A stack of four layers of electrons and holes

Fermions with the Coulomb interaction fill parallel planes, each with density 1/(πr_s²) and a neutralizing background in that plane, with no tunnelling. In Hartree units, we bound the ground-state energy per particle, ε, for d = 0.8, 1.5 and 4.

Layer | Height z | Charge | r_s | Flavours | Principal masses
1 | 0 | −1 | 2 | 1 | 1, 9
2 | d | 1 | 3 | 6 | 2
3 | 2d | 1 | 3 | 6 | 5, 45
4 | 3d | −1 | 2 | 1 | 2

Bounds on ε are rounded outwards (lower ones down, upper ones up). Gaps and the trial's gain come from the printed numbers.

A layer with ν flavours has kinetic energy at least t = 1/(ν m r_s²), and its Fermi sea has the exchange energy −8/(3π√ν r_s), with m the masses' geometric mean and exchange reduced by the ellipse. From above, each layer is independently a sea, a polarized sea or a crystal (a polarized determinant of Gaussians on a triangular lattice). Let x be its share of the particles.

Layer | Share x | t | Exchange | Best state | Kinetic | Potential
1 | 9/26 | 0.08333 | −0.394 | sea | 0.0833 | −0.3945
2 | 4/26 | 0.00926 | −0.116 | crystal | 0.0704 | −0.3061
3 | 4/26 | 0.00123 | −0.107 | crystal | 0.0292 | −0.3377
4 | 9/26 | 0.12500 | −0.424 | crystal | 0.1574 | −0.4584
So Σxt = 0.07373 and ε ≤ −0.295.

From below (Onsager, Lieb–Narnhofer), smear each charge of layer i, and its background, over a ball of radius Rᵢ, and let zᵢⱼ be the layers' distances. By Newton's theorem that can only lower repulsion, and leaves attraction alone if Rᵢ + Rⱼ ≤ zᵢⱼ. The smeared energy is positive, once the self-energies 3x/(5R) are added. A sheet's potential is −2πn|z|, so unsmearing the backgrounds costs xᵢ⟨|zᵢⱼ + h − h′| − zᵢⱼ⟩/r_s,j² for each ordered pair of layers, h and h′ being heights in their balls. Within a layer that's 18xR/(35r_s²). For hollow shells 3/5 and 18/35 become 1/2 and 2/3.

d = 0.8 | 1 | 2 | 3 | 4
R | 0.48 | 0.32 | 0.32 | 0.48
R/r_s | 0.24 | 0.11 | 0.11 | 0.24
self-energy | 0.43269 | 0.28846 | 0.28846 | 0.43269
own background | 0.02136 | 0.00281 | 0.00281 | 0.02136
Opposite charges about touch for 1–2 (0.48 + 0.32 ≤ 0.8) and 3–4 (0.32 + 0.48 ≤ 0.8). No two layers' balls overlap. So ε ≥ 0.07373 − 1.44230 − 0.04834, which certifies −1.417.

d = 1.5 | 1 | 2 | 3 | 4
R | 0.87 | 0.63 | 0.63 | 0.87
R/r_s | 0.44 | 0.21 | 0.21 | 0.44
self-energy | 0.23873 | 0.14652 | 0.14652 | 0.23873
own background | 0.03872 | 0.00554 | 0.00554 | 0.03872
Opposite charges about touch for 1–2 (0.87 + 0.63 ≤ 1.5) and 3–4 (0.63 + 0.87 ≤ 1.5). No two layers' balls overlap. So ε ≥ 0.07373 − 0.77050 − 0.08852, which certifies −0.786.

d = 4 | 1 | 2 | 3 | 4
R | 1.91 | 2.09 | 2.09 | 1.91
R/r_s | 0.96 | 0.70 | 0.70 | 0.96
self-energy | 0.10874 | 0.04417 | 0.04417 | 0.10874
own background | 0.08501 | 0.01837 | 0.01837 | 0.08501
Opposite charges about touch for 1–2 (1.91 + 2.09 ≤ 4) and 3–4 (2.09 + 1.91 ≤ 4). The overlap 2–3 costs less than 0.00001. So ε ≥ 0.07373 − 0.30582 − 0.20676 − 0.00001, which certifies −0.439.

ε ≥ | d = 0.8 | d = 1.5 | d = 4
equal shells | −1.232 (R = 0.4) | −0.697 (R = 0.75) | −0.452 (R = 1.9)
unequal shells | −1.191 | −0.683 | −0.446
unequal balls | −1.417 | −0.786 | −0.439
best gap/0.369, the trial's gain over Σxt | 243% | 105% | 39%